Order of two Bloch levels at M in a hexagonal lattice with space group P3̄1c

A particle in the infinite continuum has H = −∇² + V, with

V = −0.5 C₁ − 0.2 C₂
C₁ = cos x + cos y + cos(x − y)
C₂ = cos(3x − 2y − z) − cos(3x − y − z) − cos(2x − 3y + z) + cos(2x + y + z) + cos(x − 3y + z) − cos(x + 2y + z)

The coordinates are the phases bᵢ·r of the cell's reciprocal basis, so ∇² = ∂x² + ∂x∂y + ∂y² + 1.5∂z², with energies in units of ħ²b₁²/2m. Reciprocal vectors G = (h, j, l) have integer entries, and |G|² = h² + hj + j² + 1.5l².

At Bloch vector k = (1/2, 0, 0), sector A is odd under (x, y, z) → (−x, −x + y, z + π) and (−x, −y, −z). Sector B is even under (−x, −x + y, z + π) and (−x, −y, −z). Bound their lowest levels, E_A and E_B, and Δ = E_B − E_A.

Bounds are rounded outwards (lower ones down, upper ones up), and each term in a sum's upper bound is rounded up. Percentages, and bounds on Δ for this V, come from the printed numbers.

Term by term V ≥ −(0.5×3 + 0.2×6) = −2.7, and subdividing the cell proves V ≥ v = −1.51.

Sector A has symmetrized waves of kinetic energy 0.25, 1.75, 1.75, …, of which nine are needed.

function | kinetic energy t | mean square
f₁ = sin(x/2) | 0.25 | 1/2
f₂ = sin(3x/2 − y) + sin(x/2 + y) | 1.75 | 1
f₃ = sin(3x/2) | 2.25 | 1/2
f₄ = sin(5x/2 − y − z) − sin(3x/2 + y + z) | 6.25 | 1
f₅ = sin(5x/2 − 2y − z) − sin(x/2 + 2y + z) | 6.75 | 1
f₆ = sin(3x/2 − 3y + z) | 8.25 | 1/2
f₇ = sin(5x/2 − 3y + z) + sin(x/2 − 3y + z) | 9.25 | 1
f₈ = sin(7x/2 − 2y − z) − sin(3x/2 + 2y + z) | 10.75 | 1
f₉ = sin(7x/2 − y − z) − sin(5x/2 + y + z) | 11.25 | 1

C₁f₁ = −(1/2) f₁ + (1/2) f₂ + (1/2) f₃
C₂f₁ = (1/2) f₄ − (1/2) f₅ + f₆ − (1/2) f₇ + (1/2) f₈ − (1/2) f₉
Vf₁ = 0.25 f₁ − 0.25 f₂ − 0.25 f₃ − 0.1 f₄ + 0.1 f₅ − 0.2 f₆ + 0.1 f₇ − 0.1 f₈ + 0.1 f₉

So f₁ has energy θ = 0.25 + 0.25 = 0.5, and squared couplings (after normalization) w₂ = 0.25²×2 = 0.125, w₃ = 0.25² = 0.0625, w₄ = 0.1²×2 = 0.02, w₅ = 0.1²×2 = 0.02, w₆ = 0.2² = 0.04, w₇ = 0.1²×2 = 0.02, w₈ = 0.1²×2 = 0.02 and w₉ = 0.1²×2 = 0.02. W = V − v is nonnegative with mean 1.76 in f₁, so Cauchy–Schwarz gives W ≥ |Wf₁⟩⟨Wf₁|/⟨f₁, Wf₁⟩ (Aronszajn). This rank-one term lifts the lowest level of −∇² + v from −1.26 to at least E, for any E between that and the next level, 0.24, at which Σ w/(t + v − E) ≤ 1.76²/(E + 1.26) − 1.76. At E = 0.01 the left side is 0.125/0.23 + 0.0625/0.73 + 0.02/4.73 + 0.02/5.23 + 0.04/6.73 + 0.02/7.73 + 0.02/9.23 + 0.02/9.73 ≤ 0.544 + 0.086 + 0.005 + 0.004 + 0.006 + 0.003 + 0.003 + 0.003 = 0.654 and the right is at least 0.679, so E_A ≥ 0.01. V averages 0 in f₂, so f₁ + u f₂ has energy (0.5 − u + 3.5 u²)/(1 + 2 u²), and u = 0.19 gives E_A ≤ 0.41.

Sector B starts at t = 0.25, 0.75, 1.75, …, of which nine are needed.

function | t | mean square
g₁ = cos(x/2) | 0.25 | 1/2
g₂ = cos(x/2 − y) | 0.75 | 1/2
g₃ = cos(3x/2 − y) + cos(x/2 + y) | 1.75 | 1
g₄ = cos(3x/2) | 2.25 | 1/2
g₅ = cos(5x/2 − y − z) − cos(3x/2 + y + z) | 6.25 | 1
g₆ = cos(5x/2 − 2y − z) − cos(x/2 + 2y + z) | 6.75 | 1
g₇ = cos(5x/2 − 3y + z) − cos(x/2 − 3y + z) | 9.25 | 1
g₈ = cos(7x/2 − 2y − z) − cos(3x/2 + 2y + z) | 10.75 | 1
g₉ = cos(7x/2 − y − z) − cos(5x/2 + y + z) | 11.25 | 1

C₁g₁ = (1/2) g₁ + g₂ + (1/2) g₃ + (1/2) g₄
C₂g₁ = −(1/2) g₅ + (1/2) g₆ − (1/2) g₇ + (1/2) g₈ − (1/2) g₉
Vg₁ = −0.25 g₁ − 0.5 g₂ − 0.25 g₃ − 0.25 g₄ + 0.1 g₅ − 0.1 g₆ + 0.1 g₇ − 0.1 g₈ + 0.1 g₉

Here θ = 0.25 − 0.25 = 0, and w₂ = 0.5² = 0.25, w₃ = 0.25²×2 = 0.125, w₄ = 0.25² = 0.0625, w₅ = 0.1²×2 = 0.02, w₆ = 0.1²×2 = 0.02, w₇ = 0.1²×2 = 0.02, w₈ = 0.1²×2 = 0.02 and w₉ = 0.1²×2 = 0.02. Now W has mean 1.26, and E = −0.86 lies between −1.26 and −0.76. The sum is 0.25/0.1 + 0.125/1.1 + 0.0625/1.6 + 0.02/5.6 + 0.02/6.1 + 0.02/8.6 + 0.02/10.1 + 0.02/10.6 ≤ 2.500 + 0.114 + 0.040 + 0.004 + 0.004 + 0.003 + 0.002 + 0.002 = 2.669, against 1.26²/0.4 − 1.26 ≥ 2.709, so E_B ≥ −0.86. V averages 0 in g₂, so g₁ + u g₂ has energy (−u + 0.75 u²)/(1 + u²), and u = 0.5 gives E_B ≤ −0.25.

So far −1.27 ≤ Δ ≤ −0.26, which already puts B lower. Now let P project on a sector's n functions of least kinetic energy, listed above or not. Ritz's upper bound ignores the rest. Schur's lower bound keeps the couplings to them, but lowers V to −1.51 among them. Aronszajn's lowers W = V + 1.51 ≥ 0 to WP(PWP)⁻¹PW, and also bounds the second level, which Temple's inequality needs.

sector | n | Ritz (upper) | Schur | Aronszajn | Temple | (upper − best lower)/splitting | time
A | 1 | 0.50 | −0.05 | 0.01 | no bound | 66% | 4 ms
A | 3 | 0.41 | 0.16 | 0.21 | −0.65 | 27% | 4 ms
A | 9 | 0.346 | 0.319 | 0.320 | 0.150 | 3.5% | 5 ms
A | 20 | 0.335 | 0.323 | 0.323 | 0.226 | 1.6% | 6 ms
A | 47 | 0.32586 | 0.32550 | 0.32550 | 0.31958 | 0.049% | 12 ms
A | 106 | 0.3255416 | 0.3255366 | 0.3255367 | 0.3253793 | 0.00066% | 34 ms
B | 1 | 0.00 | −1.04 | −0.86 | no bound | 116% | 3 ms
B | 4 | −0.357 | −0.465 | −0.442 | −0.533 | 11% | 4 ms
B | 9 | −0.405 | −0.417 | −0.416 | −0.457 | 1.5% | 4 ms
B | 22 | −0.4106 | −0.4147 | −0.4146 | −0.4386 | 0.54% | 6 ms
B | 49 | −0.41389 | −0.41421 | −0.41421 | −0.41713 | 0.043% | 11 ms
B | 109 | −0.4141763 | −0.4141777 | −0.4141777 | −0.4142021 | 0.00019% | 35 ms

Hence −0.7397193 ≤ Δ ≤ −0.7397130, and B is lower. Among all the levels at this k (uncertified), E_A is band 2 and E_B is band 1.

First-order perturbation theory gives Δ = −0.5. Second order gives 0.5 − 0.125/1.5 − 0.0625/2 − 0.02/6 − 0.02/6.5 − 0.04/8 − 0.02/9 − 0.02/10.5 − 0.02/11 ≈ 0.368 for A, which is provably too high, by about 5.7% of |Δ|. For B it gives 0 − 0.25/0.5 − 0.125/1.5 − 0.0625/2 − 0.02/6 − 0.02/6.5 − 0.02/9 − 0.02/10.5 − 0.02/11 ≈ −0.627, which is provably too low, by about 29% of |Δ|.

With λV in place of V, the two unrounded second-order sums predict Δ ≈ −0.5 λ − 0.495 λ².

λ | predicted | certified Δ
−1 | 0.00500 | [0.160, 0.161]
0.25 | −0.156 | [−0.153, −0.152]
0.5 | −0.374 | [−0.342, −0.341]
1 | −0.995 | [−0.740, −0.739]
2 | −2.98 | [−1.37, −1.36]
4 | −9.92 | [−1.48, −1.47]